Closing an energy window from both sides: 10 electrons in 8 orbitals of the molecule CCSN=O with its N–O bond stretched to 2.30 Å

The molecule C₂H₅NOS (SMILES CCSN=O, with its heavy atoms numbered from the left), with its N–O bond stretched from 1.21 to 2.30 Å. Bond lengths in Å: S–N 1.64. We keep 10 electrons in 8 atom-centred combinations of RHF/6-31G orbitals, and freeze the other 38. They are 1 = sp(S→N), 2 = sp(N→S), 3 = p(N), 4 = s(N), 5 = p(S), 6 = p′(N), 7 = p(O), 8 = p′(O).

H = Σ h_pq E_pq + ½ Σ (pq|rs)(E_pq E_rs − δ_qr E_ps), where E_pq = a_p†a_q + b_p†b_q, and a and b annihilate up and down electrons. Our bounds are for this finite model, defined by these rounded integrals, with h_pq = h_qp, (pq|rs) = (qp|rs) = (rs|pq) and all others zero. Repulsion integrals under 3 were replaced by their mean field. All energies are in millihartree.
h11 = −3451, h22 = −4846, h33 = −4375, h44 = −4718, h55 = −2987, h66 = −4482, h77 = −2998, h88 = −3096, h12 = −440, h13 = 23, h14 = −217, h17 = −2, h23 = −19, h24 = −284, h27 = 4, h28 = −8, h34 = 68, h37 = −3, h38 = 12, h47 = −2, h48 = −24, h56 = −48, h67 = −5
(11|11) = 580, (11|22) = 434, (11|33) = 350, (11|44) = 314, (11|55) = 465, (11|66) = 351, (11|77) = 161, (11|88) = 167, (22|22) = 881, (22|33) = 666, (22|44) = 645, (22|55) = 321, (22|66) = 697, (22|77) = 214, (22|88) = 228, (33|33) = 667, (33|44) = 640, (33|55) = 278, (33|66) = 626, (33|77) = 226, (33|88) = 242, (44|44) = 740, (44|55) = 255, (44|66) = 672, (44|77) = 242, (44|88) = 261, (55|55) = 487, (55|66) = 283, (55|77) = 149, (55|88) = 153, (66|66) = 729, (66|77) = 221, (66|88) = 235, (77|77) = 795, (77|88) = 719, (88|88) = 803
(12|12) = 16, (13|13) = 6, (14|14) = 8, (15|15) = 43, (16|16) = 4, (23|23) = 56, (24|24) = 73, (26|26) = 59, (34|34) = 116, (36|36) = 35, (46|46) = 125, (56|56) = 3, (78|78) = 40
(11|12) = 35, (11|13) = −4, (11|14) = −30, (11|18) = −5, (11|24) = 46, (22|12) = 15, (22|13) = −3, (22|14) = 17, (22|18) = −3, (22|23) = 13, (22|24) = 75, (22|28) = 7, (22|34) = −3, (22|38) = 9, (22|56) = −9, (22|67) = −3, (33|14) = 24, (33|23) = 13, (33|24) = 26, (33|28) = 5, (33|34) = 7, (33|38) = 6, (33|56) = −10, (44|12) = −14, (44|14) = 41, (44|24) = −48, (44|28) = 4, (44|34) = −11, (44|38) = 3, (44|56) = −16, (55|12) = 13, (55|13) = −3, (55|14) = −25, (55|18) = −3, (55|24) = 31, (55|56) = −4, (66|14) = 26, (66|23) = 8, (66|24) = 27, (66|28) = 5, (66|38) = 6, (66|56) = −14, (66|67) = −3, (77|13) = −7, (77|14) = 10, (77|23) = −4, (77|24) = −14, (77|28) = 4, (77|34) = −32, (77|38) = 9, (77|48) = −17, (77|67) = −5, (88|13) = −8, (88|14) = 11, (88|23) = −4, (88|24) = −16, (88|28) = 5, (88|34) = −38, (88|38) = 10, (88|48) = −19, (88|67) = −4
(12|14) = −3, (12|24) = 14, (12|56) = 4, (13|23) = 5, (13|34) = 11, (14|24) = −14, (15|16) = 7, (15|26) = 13, (15|45) = −5, (15|46) = 12, (16|26) = 3, (16|46) = 10, (23|28) = 3, (23|34) = 40, (24|34) = −3, (24|56) = 3, (25|46) = 3, (26|46) = 42, (28|34) = 3, (34|38) = 4, (36|46) = 3, (45|46) = −7, (46|78) = 3

We want a narrow window on the energy E of the lowest singlet. Is the lower bound or the trial state more at fault? The variational 2-RDM (two-electron reduced density matrix) lower bound, or bootstrap, is a semidefinite program. Its unknowns are the one- and two-body moments (expectation values), and it minimizes ⟨H⟩ under conditions that the true state meets. The moments that it finds, the minimizer, need not be those of any state. They can be taken real, and averaged over spin rotations. We start with the sum rules ⟨N⟩ = 10, ⟨E_pq N⟩ = 10⟨E_pq⟩ and ⟨S²⟩ = 0, and with ⟨O†O⟩ ≥ 0 for every O that removes two electrons (the P condition), adds two (Q) or moves one (G). At each step we try further conditions, going on to larger ones, up to a limit, if none gains much. We shortlist them by their results, and from that list keep the cheapest that gains at least nine tenths as much as the best. We then try some larger trial states, and take the smallest that would gain more than that condition did. As if full CI were out of reach, we allow at most 999 coefficients.

For orbital 1, say, α1 = a1†a1, β1 = b1†b1, α1′ = 1 − α1, n1 = E11, m1 = 2 − n1, q1 = n1 − 1, S1 is its spin, and z1 and s1 project on zero and single occupation. A configuration lists the number of electrons in each orbital. The upper bound comes from a cheap configuration-interaction (CI) trial state, here CI with a fixed number of electrons in each group of orbitals (2 in {1,2}, 2 in {3,8}, 3 in {4,7}, 3 in {5,6}), at −23285.309. Its main configurations, with their weights rounded down, are 11122111 45.0%, 02122111 22.6%, 20122111 10.5%, 11121211 10.5%, 20121211 5.2%, 02121211 2.6%. We pair the orbitals whose charges are most anticorrelated in the minimizer, and later add configurations in order of their gains in perturbation theory. Numbers are computed in floating point unless they are called proved. Proved bounds are rounded outwards. Unproved energies and gains can be off by 1 in their last digit, as we round them so that they add up. Working uses the printed numbers, an expectation value given without working uses the unrounded moments, and a 0 may be a small number rounded.

Step 1. P, Q and G give −23328.054, which leaves a gap of 42.745. We show a few of the moments, rounded, in units of 10⁻⁴. We mostly pick ones that differ a lot from the trial state's, or that a test below depends on.
moment | meaning | trial state | minimizer
m5 | holes in p(S) | 1932 | 3357
q6 | excess electrons in p′(N) | 1932 | 1228
q7 | excess electrons in p(O) | 0 | 912
q7q8 | excess electrons in p(O) times excess electrons in p′(O) | 0 | −640
S5·S6 | spin correlation of p(S) and p′(N) | 0 | −904
S6·S8 | spin correlation of p′(N) and p′(O) | −3506 | −2227
E65 | an electron from p(S) to p′(N) | 3837 | 4916
Against the trial state, the minimizer changes the terms of H that move no electrons by +42.54. Among the others, it saves most on moving an electron from p(S) to p′(N) (−21.91), then an electron from s(N) to p′(O) (−17.87), then an electron from s(N) to sp(N→S) (−14.91).

Erdahl's T1 condition is ⟨O†O + OO†⟩ ≥ 0 for any sum O of products of three annihilators. The three-body terms cancel. T2 is like T1, but for products of a creator followed by two annihilators. The negative eigenvalues of the whole T1 matrix, over spin orbitals, add up to −6492 in those units, with most weight on products of the orbitals 368 (5%), 128 (5%), 778 (5%) and 338 (5%). Those of T2 add up to −32556, led by 7†36 (3%), 7†38 (3%), 3†38 (2%) and 3†78 (2%).

To find the numbered tests, we scan thousands of simple inequalities at the minimizer, and pick a few that it breaks, favouring short ones with a large estimated gain.

(1) This tests the amplitude for moving an electron from p(S) to p′(N) with the T1 operators u = a5a6b6 and v = a5b5a6, writing (u,v) for ⟨u†v + vu†⟩.
(u,u) = ⟨α5α6β6 + α5′α6′β6′⟩ = ⟨α5′ − α5′α6 − α5′β6 + α6β6⟩ = 1679 − 1678 − 1076 + 1885 = 810
(v,v) = ⟨α5β5α6 + α5′β5′α6′⟩ = ⟨α6 + α5′β5′ − α5′α6 − β5′α6⟩ = 5614 + 38 − 1678 − 1076 = 2898
(u,v) = ⟨b6†b5α5′ − b6†b5α6⟩ = 114 − 1843 = −1729
For O = 2u + v, (O,O) = 4(810) + 2898 + 4(−1729) = −778, which is impossible. The trial state gives 225.

(2) X = q7 + q8, the electrons in p(O) and p′(O) less 2, takes integer values, so X² ≥ X.
⟨X⟩ = ⟨q7 + q8⟩ = 912 + 724 = 1636
⟨X²⟩ = ⟨2 − s7 − s8 + 2 q7q8⟩ = 20000 − 9030 − 8746 + 2(−640) = 944
⟨½X(X − 1)⟩ = ½(944) − ½(1636) = −346, which is impossible. The trial state gives 92. Mixing in 346/438 ≈ 79% of the trial state would repair it, so alone it can close at most that much of the gap.

Braces limit O to some orbitals. Three sets in braces give the orbitals for each of O's three factors. Doublet or quartet limits O to that spin. We can ask that a few orbitals have a positive reduced density matrix, with only the electron numbers and spins that the other orbitals can complete. Its higher moments are new unknowns, shared with any other condition on those orbitals. Three-positivity is ⟨O†O⟩ ≥ 0 for every O with terms of degree one and three, with the three-body moments as new unknowns.
A condition's cost is its number of Lagrange multipliers: one for an equation or inequality, and r(r + 1)/2 for each spin block with r rows, which makes 6304 for P, Q and G. Its least eigenvalue is that of its matrix at the current minimizer, in the moments' units, with a row for each distinct product of operators. Its gain is the rise in the bound when we add it and solve again. A density matrix has a row for each allowed state. Higher moments are chosen to make the least eigenvalue as large as possible, even where kept conditions share them.
To search for good orbitals for a type of condition, we estimate the gains of many choices, solve with up to three of the most promising, and list the best. Other candidates may just take the orbitals of a numbered test. In all we solve with 12 conditions, and list 8.
condition | cost | least eigenvalue | gain
(2) alone | 1 | – | 2.800
T1 on {5,6} | 3 | −165 | 0.850
density matrix of {7,8} | 15 | −43 | 2.800
(1) for every choice of orbitals | 56 | – | 0.799
T1 on {1,2,5,6} | 220 | −169 | 1.692
T2 on {1,2,3,8}†{2}{1,3,8} | 378 | −119 | 1.041
doublet T1 on {1,4,5}{1,5,6}{1,2,4,6} | 595 | −173 | 2.304
three-positivity on {3,7,8} | 1094 | −220 | 6.511
We keep three-positivity on {3,7,8}, and the gap falls to 36.234.

We can also lower the upper bound. The trial state has 68 coefficients, one for each spin-adapted configuration, and we try some with more.
trial state | coefficients | fall in energy
the same CI with 21112111, 11112112, 02112112, 22102111, 12111211, 11111212, 22101211 and 22120111 added | 96 | 8.807
CISD (up to two electrons moved from 11122111) | 590 | 12.122
multireference CISD (up to two electrons moved from 11122111 or 02122111) | 644 | 14.807
multireference CISD (up to two electrons moved from 11122111, 02122111 or 20122111) | 698 | 19.136
We move to the same CI with 21112111, 11112112, 02112112, 22102111, 12111211, 11111212, 22101211 and 22120111 added, at −23294.116, and the gap falls to 27.427.

Step 2. The unit is now 10⁻³.
moment | meaning | trial state | minimizer
s3 | p(N) singly occupied | 965 | 891
m5q6 | holes in p(S) times excess electrons in p′(N) | 194 | 223
S3·S7 | spin correlation of p(N) and p(O) | −424 | −342
E24 | an electron from s(N) to sp(N→S) | −7 | 18
E75q6 | an electron from p(S) to p(O), times excess electrons in p′(N) | 0 | −58

The negative eigenvalues of T1 add up to −458, led by 128 (5%), 566 (4%), 367 (4%) and 123 (4%). Those of T2 add up to −2540, led by 8†37 (2%), 7†68 (2%), 8†36 (2%) and 6†37 (2%).

(3) This tests the amplitude for moving an electron from p(S) to p′(N) with the T1 operators u = a5a6b6, v = a5b5a6 and w = a6b6a7.
(u,u) = ⟨α5α6β6 + α5′α6′β6′⟩ = ⟨α5′ − α5′α6 − α5′β6 + α6β6⟩ = 134 − 134 − 112 + 209 = 97
(v,v) = ⟨α5β5α6 + α5′β5′α6′⟩ = ⟨α6 + α5′β5′ − α5′α6 − β5′α6⟩ = 590 + 2 − 134 − 112 = 346
(w,w) = ⟨α6β6α7 + α6′β6′α7′⟩ = ⟨1 − α6 − β6 − α7 + α6β6 + α6α7 + β6α7⟩ = 1000 − 590 − 590 − 521 + 209 + 158 + 448 = 114
(u,v) = ⟨b6†b5α5′ − b6†b5α6⟩ = 2 − 194 = −192
(u,w) = ⟨−a7†a5 + a7†a5α6 + a7†a5β6⟩ = −(−69) + (−73) + (−25) = −29
(v,w) = ⟨−a7†b6†b5a5⟩ = 9
For O = 4u + 2v + w, (O,O) = 16(97) + 4(346) + 114 + 16(−192) + 8(−29) + 4(9) = −218, which is impossible. The trial state gives 206.

(4) X = m5 − q6, or 3 less the electrons in p(S) and p′(N), takes integer values, so X² ≥ X.
⟨X⟩ = ⟨m5 − q6⟩ = 269 − 180 = 89
⟨X²⟩ = ⟨1 + m5 + 2 z5 − s6 − 2 m5q6⟩ = 1000 + 269 + 2(2) − 762 − 2(223) = 65
⟨½X(X − 1)⟩ = ½(65) − ½(89) = −12, which is impossible. The trial state gives 0.3.

T2′ extends T2 by letting each of its two squares add its own single annihilators, on any of the same orbitals, to O.
We solve with 20 conditions, and list 9. From a long list like this one we also drop some at random, but never the best of all.
condition | cost | least eigenvalue | gain
(4) alone | 1 | – | 0.199
(2) alone | 1 | – | 0.022
T1 on {6}{5,6}{5,7} | 16 | −13 | 0.232
density matrices of {1,2,3}, {1,2,4}, {1,2,8} and {5,6,7} | 420 | −0.97 | 1.806
three-positivity on {1,2,3} | 1094 | −3.7 | 0.574
density matrices of {1,2,3,8} and {1,2,4,8} | 1804 | −0.29 | 3.176
T2′ on {1,2,3,8} | 2928 | −12 | 1.252
T1 on {1,2,3,4,5,6,8} | 6958 | −13 | 3.178
T2′ on {1,2,3,4,6}†{2,3,4,8}{1,2,3,4,8} | 10053 | −12 | 2.974
The last addition has cut the gain of (2) from 2.800 to 0.022. We keep the density matrices of {1,2,3,8} and {1,2,4,8}, and the gap falls to 24.251.

trial state | coefficients | fall in energy
the same CI with 20112112, 20111212 and 02111212 added | 102 | 2.361
the same CI with 20112112, 20111212, 02111212, 01122112, 21111211, 12112111, 12122110 and 11122021 added | 118 | 3.990
CI with at most two singly occupied orbitals | 476 | −212.025
multireference CISD (up to two electrons moved from 11122111 or 02122111) | 644 | 6.000
We move to the same CI with 20112112, 20111212, 02111212, 01122112, 21111211, 12112111, 12122110 and 11122021 added, at −23298.106, and the gap falls to 20.261.

Step 3. The unit is now 10⁻⁴.
moment | meaning | trial state | minimizer
q3 | excess electrons in p(N) | −190 | 356
S3·S7 | spin correlation of p(N) and p(O) | −4195 | −3311
S5·S6 | spin correlation of p(S) and p′(N) | 0 | −348
E24 | an electron from s(N) to sp(N→S) | −36 | 155
E76 | an electron from p′(N) to p(O) | 93 | 2310
Against the trial state, the minimizer changes the terms of H that move no electrons by +30.16. Among the others, it saves most on moving an electron from s(N) to sp(N→S) (−10.56), then an electron from p(S) to p′(N) (−9.43), then an electron from p′(N) to p(O) (−7.66).

The negative eigenvalues of T1 add up to −3858, led by 688 (5%), 788 (5%), 368 (5%) and 566 (5%). Those of T2 add up to −21850, led by 8†37 (3%), 8†36 (2%), 7†68 (2%) and 6†37 (2%).

(5) X = α3 + β5′ + α7 + α8 − β6 − 1 takes integer values, so X(X − 1) ≥ 0.
⟨½X(X − 1)⟩ = ⟨1 − α3 − β5′ + 2 β6 − α7 − α8 + α3β5′ − α3β6 + α3α7 + α3α8 − β5′β6 + β5′α7 + β5′α8 − β6α7 − β6α8 + α7α8⟩ = 10000 − 5178 − 1346 + 2(5905) − 5225 − 5260 + 787 − 2389 + 1629 + 850 − 1341 + 323 + 517 − 4511 − 4075 + 3337 = −72, which is impossible. The trial state gives 14.1. So alone it can close at most 72/86.1 ≈ 84% of the gap.

(6) This tests the amplitude for moving an electron from p(S) to p′(N) with the T1 operators u = a5a6b6, v = a5b5a6 and w = a5a6b7.
(u,u) = ⟨α5α6β6 + α5′α6′β6′⟩ = ⟨α5′ − α5′α6 − α5′β6 + α6β6⟩ = 985
(v,v) = ⟨α5β5α6 + α5′β5′α6′⟩ = ⟨α6 + α5′β5′ − α5′α6 − β5′α6⟩ = 3474
(w,w) = ⟨α5α6β7 + α5′α6′β7′⟩ = ⟨α5′ − α5′α6 − α5′β7 + α6β7⟩ = 4193
(u,v) = ⟨b6†b5α5′ − b6†b5α6⟩ = −1918
(u,w) = ⟨−b7†b6α5′ + b7†b6α6⟩ = 307
(v,w) = ⟨b7†b5α5′ − b7†b5α6⟩ = 201
For O = 11u + 6v − w, (O,O) = 121(985) + 36(3474) + 4193 + 132(−1918) − 22(307) − 12(201) = −13900, which is impossible. The trial state gives 15440.

We solve with 13 conditions, and list 9.
condition | cost | least eigenvalue | gain
(5) alone | 1 | – | 0.139
(6) with any coefficients | 6 | −88 | 0.172
density matrix of {5,6,7} | 105 | −8.9 | 0.428
three-positivity on {1,2,5,6} | 5732 | −31 | 0.919
T1 on {1,2,3,4,5,6,8} | 6958 | −77 | 1.541
T2′ on {3,4,5,6,7,8}†{5,7,8}{3,5,6,7,8} | 11076 | −350 | 1.003
all of T1 | 15792 | −325 | 3.286
T2′ on {1,2,3,4,5,6} | 30201 | −141 | 3.841
T2 on {3,5,6,7,8}†{1,2,5,6}{1,3,4,5,6,7,8} | 33835 | −199 | 2.188
We keep T2′ on {1,2,3,4,5,6}, and the gap falls to 16.420.

trial state | coefficients | fall in energy
the same CI with 10122112, 02122021 and 11212111 added | 126 | 1.318
the same CI with 10122112, 02122021, 11212111, 10121212, 01121212, 21122110, 11122201 and 02212111 added | 136 | 2.522
multireference CISD (up to two electrons moved from 11122111 or 02122111) | 644 | 2.010
multireference CISD (up to two electrons moved from 11122111, 02122111 or 11121211) | 789 | 6.682
We move to multireference CISD (up to two electrons moved from 11122111, 02122111 or 11121211), at −23304.788, and the gap falls to 9.738.

Step 4.
moment | meaning | trial state | minimizer
q7 | excess electrons in p(O) | 42 | 357
s7 | p(O) singly occupied | 9941 | 9577
q7q8 | excess electrons in p(O) times excess electrons in p′(O) | −6 | −214
S5·S6 | spin correlation of p(S) and p′(N) | −14 | −261
E65 | an electron from p(S) to p′(N) | 3905 | 4226

The negative eigenvalues of T1 add up to −3726, led by 688 (6%), 368 (6%), 378 (6%) and 788 (5%). Those of T2 add up to −18051, led by 8†37 (3%), 7†68 (3%), 6†37 (2%) and 3†78 (2%).

(7) X = q3 + q7 + q8, the electrons in p(N), p(O) and p′(O) less 3, takes integer values, so X² ≥ X.
⟨X⟩ = ⟨q3 + q7 + q8⟩ = 268 + 357 + 502 = 1127
⟨X²⟩ = ⟨3 − s3 − s7 − s8 + 2 q3q7 + 2 q3q8 + 2 q7q8⟩ = 30000 − 9078 − 9577 − 9135 + 2(107) + 2(−482) + 2(−214) = 1032
⟨½X(X − 1)⟩ = ½(1032) − ½(1127) = −47.5, which is impossible. The trial state gives 18.2.

condition | cost | least eigenvalue | gain
(7) for every choice of orbitals | 56 | – | 0.099
density matrix of {3,7,8} | 105 | −3.3 | 1.983
density matrices of {1,2,5}, {3,4,8}, {5,6,7} and {6,7,8} | 420 | −11 | 2.696
doublet T1 | 14196 | −327 | 1.930
all of T1 | 15792 | −327 | 1.937
three-positivity on {3,5,6,7,8} | 21330 | −186 | 3.154
T2′ on {2,3,5,6,7,8}†{2,3,6,7,8}{1,3,5,6,7,8} | 46041 | −380 | 1.948
We keep three-positivity on {3,5,6,7,8}, and the gap falls to 6.584.

trial state | coefficients | fall in energy
the same CI with 20222020, 20221120 and 22001212 added | 792 | 0.252
the same CI with 20222020, 20221120, 22001212, 20022202, 22002112, 22020112, 22202110 and 20112202 added | 797 | 0.362
The condition gained more, so the trial state stays.

Step 5.
moment | meaning | trial state | minimizer
q7 | excess electrons in p(O) | 42 | 346
s7 | p(O) singly occupied | 9941 | 9566
S5·S6 | spin correlation of p(S) and p′(N) | −14 | −189
E24 | an electron from s(N) to sp(N→S) | 26 | 123
E65 | an electron from p(S) to p′(N) | 3905 | 4130
Against the trial state, the minimizer changes the terms of H that move no electrons by +12.22. Among the others, it saves most on moving an electron from p(S) to p′(N) (−4.56), then an electron from s(N) to sp(N→S) (−4.25), then an electron from s(N) to p′(O) (−3.03).

The negative eigenvalues of T1 add up to −2070, led by 127 (12%), 368 (9%), 128 (6%) and 123 (5%). Those of T2 add up to −10862, led by 8†12 (3%), 7†12 (3%), 6†12 (2%) and 7†36 (2%).

condition | cost | least eigenvalue | gain
density matrices of {1,2,5}, {3,4,8}, {5,6,7} and {6,7,8} | 420 | −0.95 | 0.975
density matrices of {1,2,5}, {1,2,6}, {1,2,7} and {1,3,4} | 420 | 0.06 | 0.000
doublet T1 | 14196 | −130 | 0.800
all of T1 | 15792 | −130 | 0.801
T2 on {1,2,3,4,5,6,7,8}†{1,2}{2,3,4,5,6,7,8} | 28896 | −96 | 0.805
We keep the density matrices of {1,2,5}, {3,4,8}, {5,6,7} and {6,7,8}, and the gap falls to 5.609.

trial state | coefficients | fall in energy
the same CI with 20222020, 20221120 and 22001212 added | 792 | 0.252
the same CI with 20222020, 20221120, 22001212, 20022202, 22002112, 22020112, 22202110 and 20112202 added | 797 | 0.362
The condition gained more, so the trial state stays.

We stop here, as the program now has too many unknowns.

These five additions cost 54849. Leaving out each addition in turn would lose 0.000, 0.858, 3.126, 1.433 and 0.975. So three-positivity on {3,7,8} could now be dropped. For comparison, with the last trial state, P, Q and G would leave 14.556 with all of T1 at a cost of 15792, or 6.969 with all of T2′ at a cost of 164856.

For the conditions that we kept, the Lagrange multipliers write H as a constant plus terms with nonnegative expectation values (a sum-of-squares certificate, too long to print). Rounding them and the trial state, checking in exact arithmetic and rounding the result outwards proves −23310.398 ≤ E ≤ −23304.787.
Evaluating the certificate in the trial state shows where the remaining gap is, rounded so as to add up: 0.059 in P, 0.764 in Q, 2.192 in G, 0.372 in the density matrices of {1,2,3,8} and {1,2,4,8}, 0.959 in T2′ on {1,2,3,4,5,6}, 1.130 in three-positivity on {3,5,6,7,8} and 0.133 in the density matrices of {1,2,5}, {3,4,8}, {5,6,7} and {6,7,8}. The other condition has under 0.001. Full CI, which is affordable here, gives −23305.500, so 0.712 of the gap is the trial state's own error.